Smearing bounds for a quantum plasma of two species

Point charges Z fill space on a rigid background of charge density −3/(4πr_s³), with Coulomb forces, in Hartree units. We bound the ground-state energy per particle, ε, at r_s = 0.06, 0.8, 4 and 8.

Species | Fixed share | Z | Mass | Statistics
A | 0.9 | 1 | 1 | Fermi, one flavour
B | 0.1 | 3 | 4 | Fermi, two flavours

Bounds are rounded outwards (lower ones down, upper ones up) unless marked ≈ or "about", and each species' trial energy is rounded up. Gaps come from the printed numbers.

Following Lieb and Narnhofer, smear each charge over a radius R, with a share Q(y) of it within yR. By Newton's theorem that lowers the repulsion, and with the self-energies Z²α/R added the electrostatic energy is positive. Here α = (1 + ∫₀¹Q²/y² dy)/2. The background costs ZβR²/(2r_s³) more, with β = ∫₀¹y² dQ. The best R = r_s∛(Zα/β) bounds the potential energy by −cZ^(5/3)/r_s, where c = (3/2)∛(α²β).

(a) The density ∝ y²(1 + 5y)(1 − y⁶) has Q = (132/347)y⁵ + (550/347)y⁶ − (60/347)y¹¹ − (275/347)y¹², so Q²/y² = (17424/120409)y⁸ + (145200/120409)y⁹ + (302500/120409)y¹⁰ − (15840/120409)y¹⁴ − (138600/120409)y¹⁵ − (302500/120409)y¹⁶ + (3600/120409)y²⁰ + (33000/120409)y²¹ + (75625/120409)y²². Then 2α = 1 + 1936/120409 + 14520/120409 + 27500/120409 − 1056/120409 − 17325/240818 − 302500/2046953 + 1200/842863 + 1500/120409 + 75625/2769407 = 776278091/659118866, and β = 660/2429 + 825/694 − 660/4511 − 1650/2429 = 40095/63154. So ∛(α/β) = 0.9752 and c ≤ 0.9058.

(b) The density ∝ y(1 + 5y²)(1 − y⁴) has Q = (6/11)y⁴ + (20/11)y⁶ − (3/11)y⁸ − (12/11)y¹⁰, so Q²/y² = (36/121)y⁶ + (240/121)y⁸ + (364/121)y¹⁰ − (24/11)y¹² − (471/121)y¹⁴ + (72/121)y¹⁶ + (144/121)y¹⁸. Then 2α = 1 + 36/847 + 80/363 + 364/1331 − 24/143 − 157/605 + 72/2057 + 144/2299 = 708111232/586831245, and β = 4/11 + 15/11 − 12/55 − 10/11 = 3/5. So ∛(α/β) = 1.002 and c ≤ 0.9034.

(c) The density ∝ (1 + 3y³)(1 − y) has Q = (28/13)y³ − (21/13)y⁴ + (42/13)y⁶ − (36/13)y⁷, so Q²/y² = (784/169)y⁴ − (1176/169)y⁵ + (441/169)y⁶ + (2352/169)y⁷ − (3780/169)y⁸ + (1512/169)y⁹ + (1764/169)y¹⁰ − (3024/169)y¹¹ + (1296/169)y¹². Then 2α = 1 + 784/845 − 196/169 + 63/169 + 294/169 − 420/169 + 756/845 + 1764/1859 − 252/169 + 1296/2197 = 32326/24167, and β = 84/65 − 14/13 + 63/26 − 28/13 = 63/130. So ∛(α/β) = 1.113 and c ≤ 0.9011.

The uniform ball has α = β = 3/5 and c = 9/10, the best of these. Here ⟨Z^(5/3)⟩ = 0.9 + 0.1 × 6.240251 = 1.524025, which one radius for all would raise to ∛(⟨Z²⟩²⟨Z⟩) = ∛(1.8² × 1.2) = 1.572445. Ideal Fermi seas bound the kinetic energy by (0.9 × 1.447895 + 0.1 × 0.05270219)/r_s² ≈ 1.308376/r_s². From above, fermions take the best of a Fermi sea, a polarized one and a polarized determinant of Gaussians on a bcc lattice. The species are either mixed but independent, or apart in neutral domains, and the table has each one's energy per particle.

r_s | 0.06 | 0.8 | 4 | 8
ε ≥, uniform balls of one radius | 339.85 | 0.275 | −0.2721 | −0.1565
ε ≥, (a) | 340.43 | 0.318 | −0.2634 | −0.1522
ε ≥, (b) | 340.49 | 0.323 | −0.2625 | −0.1517
ε ≥, (c) | 340.54 | 0.327 | −0.2616 | −0.1513
ε ≥, uniform balls with R ∝ ∛Z | 340.57 | 0.329 | −0.2612 | −0.1511
A mixed | 393.46 (sea) | 1.607 (sea) | −0.0406 (sea) | −0.0446 (crystal)
B mixed | −15.37 (sea) | −3.494 (crystal) | −0.7991 (crystal) | −0.4114 (crystal)
ε ≤, mixed | 352.58 | 1.097 | −0.1164 | −0.0812
A apart | 477.61 (sea) | 2.020 (sea) | −0.0346 (sea) | −0.0457 (crystal)
B apart | −10.76 (sea) | −5.173 (crystal) | −1.2351 (crystal) | −0.6413 (crystal)
ε ≤, apart | 428.78 | 1.301 | −0.1546 | −0.1052
best gap/(0.9⟨Z^(5/3)⟩/r_s) | 53% | 45% | 31% | 27%

With each species in its own neutral domain, the kinetic bound becomes about 1.591880/r_s², so ε ≥ 419.32 at r_s = 0.06. That exceeds the upper bound, so there they don't separate in that way.